Ground-state bootstrap of a loop of three Josephson junctions

Superconducting islands 1 and 2 and the ground, 0, are joined by the junctions 1–0 (two pairs at a time), 1–2 and 2–0. A junction of the default area, 1, has capacitance C and Josephson energy 3, in units of e²/2C. A further capacitance 2C joins 2–0. H = 4nᵀc⁻¹n + V, where c is the capacitance matrix in units of C, nⱼ = −i ∂/∂φⱼ counts Cooper pairs, with no cut-off, and
  V = −3 cos φ₂ − 3 cos 2φ₁ − 3 cos(φ₁ − φ₂).
Bound the ground energy E₀ on both sides.

Bounds, including derived ones, are rounded outwards (lower ones down, upper ones up). Gaps and growth factors come from the printed numbers.

Here c = [2, −1; −1, 4], so the charging energy is (16n₁² + 8n₁n₂ + 8n₂²)/7. The ground state is invariant under (φ₁, φ₂) → (−φ₁, −φ₂). For an angle θ, write i[H, θ] = 2κm with [θ, m] = i, and V′ = i[m, V]. The stationarity of m sin tθ is the recursion 2κt⟨m cos tθ m⟩ = ⟨V′ sin tθ⟩ − ½κt³⟨cos tθ⟩. For instance, at t = 1:
  θ = 2φ₁: κ = 64/7, m = 0.5n₁ + 0.125n₂, V′ = 0.375 sin φ₂ + 3 sin 2φ₁ + 1.125 sin(φ₁ − φ₂)
    ⟨m cos θ m⟩ = (168 − 512⟨cos 2φ₁⟩ + 63⟨cos(φ₁ + φ₂)⟩ − 21⟨cos(2φ₁ + φ₂)⟩ + 21⟨cos(2φ₁ − φ₂)⟩ − 168⟨cos 4φ₁⟩ − 63⟨cos(3φ₁ − φ₂)⟩)/2048
  θ = φ₁ − φ₂: κ = 16/7, m = 0.75n₁ − 0.25n₂, V′ = −0.75 sin φ₂ + 4.5 sin 2φ₁ + 3 sin(φ₁ − φ₂)
    ⟨m cos θ m⟩ = (84 + 21⟨cos φ₁⟩ + 126⟨cos(φ₁ + φ₂)⟩ − 64⟨cos(φ₁ − φ₂)⟩ − 21⟨cos(φ₁ − 2φ₂)⟩ − 126⟨cos(3φ₁ − φ₂)⟩ − 84⟨cos(2φ₁ − 2φ₂)⟩)/256
  θ = φ₂: κ = 8/7, m = 0.5n₁ + n₂, V′ = 3 sin φ₂ + 3 sin 2φ₁ − 1.5 sin(φ₁ − φ₂)
    ⟨m cos θ m⟩ = (42 + 21⟨cos φ₁⟩ − 16⟨cos φ₂⟩ − 42⟨cos 2φ₂⟩ − 42⟨cos(2φ₁ + φ₂)⟩ + 42⟨cos(2φ₁ − φ₂)⟩ − 21⟨cos(φ₁ − 2φ₂)⟩)/64

For a real periodic F, H is the local energy ε = (H exp F)/exp F plus a positive form in the operators ∂ⱼ − ∂ⱼF. Take
  F = 1.05 cos φ₂ + 0.24 cos 2φ₁ + 0.53 cos(φ₁ − φ₂)
  ∂₁F = −0.48 sin 2φ₁ − 0.53 sin(φ₁ − φ₂)
  ∂₂F = −1.05 sin φ₂ + 0.53 sin(φ₁ − φ₂)
  ε = (−21251 − 5565 cos φ₁ − 31500 cos φ₂ − 14100 cos 2φ₁ − 7632 cos(φ₁ + φ₂) − 31300 cos(φ₁ − φ₂) + 11025 cos 2φ₂ + 5040 cos(2φ₁ + φ₂) − 5040 cos(2φ₁ − φ₂) + 5565 cos(φ₁ − 2φ₂) + 4608 cos 4φ₁ + 7632 cos(3φ₁ − φ₂) + 5618 cos(2φ₁ − 2φ₂))/17500
A sum of squares proves ε ≥ −4.75, so E₀ ≥ −4.75.

At level L, an operator O combines products of up to L of V's exponentials, and of up to L − 1 with one nⱼ. Every state has ⟨O†O⟩ ≥ 0, and the ground state is stationary and has ⟨O†[H, O]⟩ ≥ 0 too. The least and greatest ⟨H⟩ that they allow bound E₀, by exactly checked semidefinite duals. The gap is from the lower bound to the best trial energy, relative to the energy gained from V, −E₀ ≈ 4.03.

L | operators | lower, from ⟨O†O⟩ alone | lower | upper | gap | seconds
1 | 9 | −4.85 | −4.57 | none | 0.14 | 0.04
2 | 39 | −4.0347 | −4.0297 | −0.47 | 9.3×10⁻⁴ | 0.4
3 | 103 | −4.02683 | −4.025989 | −2.74 | 1.1×10⁻⁵ | 10

Trial states give E₀ ≤ −3.73 (a product state) and E₀ ≤ −4.025944 (all |nⱼ| ≤ 15). With constraints left out at level 2:

restriction | lower | distance from the best trial energy grows by
no exponential multiplies an nⱼ | −4.061 | ×9.3
only multiples of one term's angle | −4.059 | ×8.8
⟨O†[H, O]⟩ ≥ 0 only at level 1, stationarity kept | −4.0337 | ×2.1
no product of two exponentials | −4.093 | ×18
no new operator uses φ₁ − φ₂ | −4.113 | ×23

The constraints bound other means too. The last two columns are uncertified.

mean of | certified at level 2, with ⟨H⟩ ≤ the trial energy | an optimum of ⟨O†O⟩ ≥ 0 at level 1 | product state
cos 2φ₁ | [0.4266, 0.4339] | 0.52 | 0.46
cos(φ₁ − φ₂) | [0.752, 0.766] | 0.76 | 0.67
cos φ₂ | [0.8205, 0.8270] | 0.82 | 0.84
n₁² | [0.616, 0.644] | 0.43 | 0.59
n₁n₂ | [−0.259, −0.245] | −0.20 | 0 within 10⁻⁴
n₂² | [0.749, 0.767] | 0.61 | 0.70

O = −sin φ₂ + 0.1 sin(φ₁ − φ₂) has zero mean, ⟨O[H, O]⟩ ≤ 0.93 and ⟨O²⟩ ≥ 0.296, so E₁ − E₀ ≤ 3.142 (diagonalization gives 2.912). Second-order perturbation theory gives −6.40, which is provably too low. The harmonic approximation min V + ½Σω, with min V ≈ −9 and ω ≈ 3.41, 7.99, gives −3.3, which is provably too high.